Barta bounds for the even (0,1) level of charges 2 and 1 in a plane at R = 4

An electron in ℝ² has H = −½Δ − 2/r_A − 1/r_B in atomic units, with A and B fixed 4 apart. With ξ = (r_A+r_B)/4 and η = (r_B−r_A)/4, the even (0,1) state is f(ξ)g(η), where f has no node and g has one node. We enclose its energy E without any integral.

Bounds are rounded outwards (lower ones down, upper ones up). Gaps come from the printed bounds.

For E = −(1/8)p², 2r_Ar_B(H−E) acts on fg as the sum of
X = −(ξ²−1)∂² − ξ∂ + p²(ξ²−1) − 12ξ and Y = −(1−η²)∂² + η∂ + p²(1−η²) − 4η.
X's lowest eigenvalue α and Y's second β grow with p and cancel at this level, so α + β ≥ 0 at some p proves E ≥ −(1/8)p². Barta's inequality, applied between the nodes, keeps them within the ranges of Xf/f and Yg/g for trial functions with the right numbers of nodes. These ratios have poles unless Xf and Yg vanish at the nodes.

From below, take p = 4.489, t = (ξ−1)/(ξ+1) in [0,1), and f = (ξ+1)^(0.8367) e^(−4.489ξ)h(t). Then Xf/f has the term (8.978×1.3367 − 12)ξ ≥ 0.0008926, and the rest is −7.9302 − 0.2817t − [t(1−t)²h″ + (0.5 − 18.2826t − 0.1734t²)h′]/h. Put h = exp(∫v dt) with v = 0.0154. That makes the rest
−7.9379 − 0.0004t + 0.0031t² − 0.0002t³,
whose turning and end values are −7.9379 at t = 0, −7.9380 at 0.06 and −7.9354 at 1. Adding the ξ term's 0.0008926, α ≥ −7.938.
Put g = (η−0.9263)exp(∫v dη) with v = ℓ + (η−0.9263)(5.0043 + 1.5354η), where ℓ ≈ 3.2623 has the least degree that makes Yg vanish at 0.9263. Then Yg/g = 20.1511 − 4η − 20.1511η² − (1−η²)(5.4676 − 6.7665η + 8.6145η² + 10.9998η³ + 2.3575η⁴) + η(−1.3731 + 3.5821η + 1.5354η²) − (2.9648 − 3.4539η − 10.0086η² − 3.0708η³), the last bracket coming from differentiating the factor (η−0.9263). That is
11.7188 + 4.8473η − 9.7074η² − 13.1601η³ + 6.2571η⁴ + 10.9998η⁵ + 2.3575η⁶,
whose turning and end values are 7.9389 at η = −1, 7.9542 at −0.94, 7.9402 at −0.83, 12.2101 at 0.19, 9.3493 at 0.76 and 13.3128 at 1. So β ≥ 7.938, α + β ≥ 0, and E ≥ −(1/8)(4.489)² ≥ −2.519. Here and below, coefficients are shown rounded, but each step and value uses the exact ones.

From above, take p = 4.43, and f = (ξ+1)^(0.85) e^(−4.43ξ). Then Xf/f has the term (8.86×1.35 − 12)ξ ≤ −0.039, and the rest is −7.956 − 0.298t, which runs from −7.956 at t = 0 to −8.254 at 1. Adding the ξ term's −0.039, α ≤ −7.99.
Put g = (η−0.8)exp(∫v dη) with v = ℓ + (η−0.8)(3.9 + 1.4η), where ℓ ≈ 1.111 has the least degree that makes Yg vanish at 0.8. Then Yg/g = 19.625 − 4η − 19.625η² − (1−η²)(6.816 − 8.369η + 2.104η² + 7.784η³ + 1.96η⁴) + η(−2.009 + 2.78η + 1.4η²) − (5.022 + 0.578η − 7.8η² − 2.8η³)
= 7.787 + 1.783η − 4.333η² − 11.953η³ + 0.144η⁴ + 7.784η⁵ + 1.96η⁶,
whose turning and end values are 7.944 at η = −1, 7.967 at −0.96, 7.073 at −0.43, 7.920 at 0.13, 2.872 at 0.93 and 3.171 at 1. So β ≤ 7.97, α + β ≤ −0.02, and E ≤ −(1/8)(4.43)² ≤ −2.453.

At p = 4.489, α's floor −7.938 becomes −8.22 without the coefficient 0.0154. At p = 4.489, β's floor 7.938 becomes 1.78 with the node 0.9263 at 0.8763, −8.89 with the node 0.9263 at 0.9763, −1.90 without the coefficient 5.0043 and −0.99 without the coefficient 1.5354. Without (ξ+1)^(0.8367), Xf/f would fall like −7.511ξ and give no bound.

Tuning p, the nodes and the polynomials in the two exponents, of the listed degrees in t and η, gives these bounds on E. It starts from a fit to the finite-difference results below. The slack is how far the floors lie under α and β at the true p.
degrees | lower | upper | gap/(−E) | slack under α, β | time
0, 1 | −9.86 | −1.17 | 347% | 0.3, 5 | 70 ms
0, 2 | −2.76 | −1.22 | 61% | 0.3, 0.3 | 0.1 s
1, 3 | −2.518 | −2.472 | 1.8% | 4×10⁻⁶, 0.03 | 0.5 s
1, 4 | −2.5065 | −2.5036 | 0.12% | 4×10⁻⁶, 0.01 | 1.0 s
2, 5 | −2.5076 | −2.5045 | 0.12% | <10⁻⁶, 0.006 | 0.7 s
3, 7 | −2.50479 | −2.50447 | 0.013% | <10⁻⁶, 0.0002 | 0.3 s
4, 9 | −2.50478 | −2.50457 | 0.0084% | <10⁻⁶, 0.0005 | 0.6 s

Finite differences, uncertified, give E ≈ −2.50467 and α = −β ≈ −7.952, with g vanishing at η ≈ 0.893.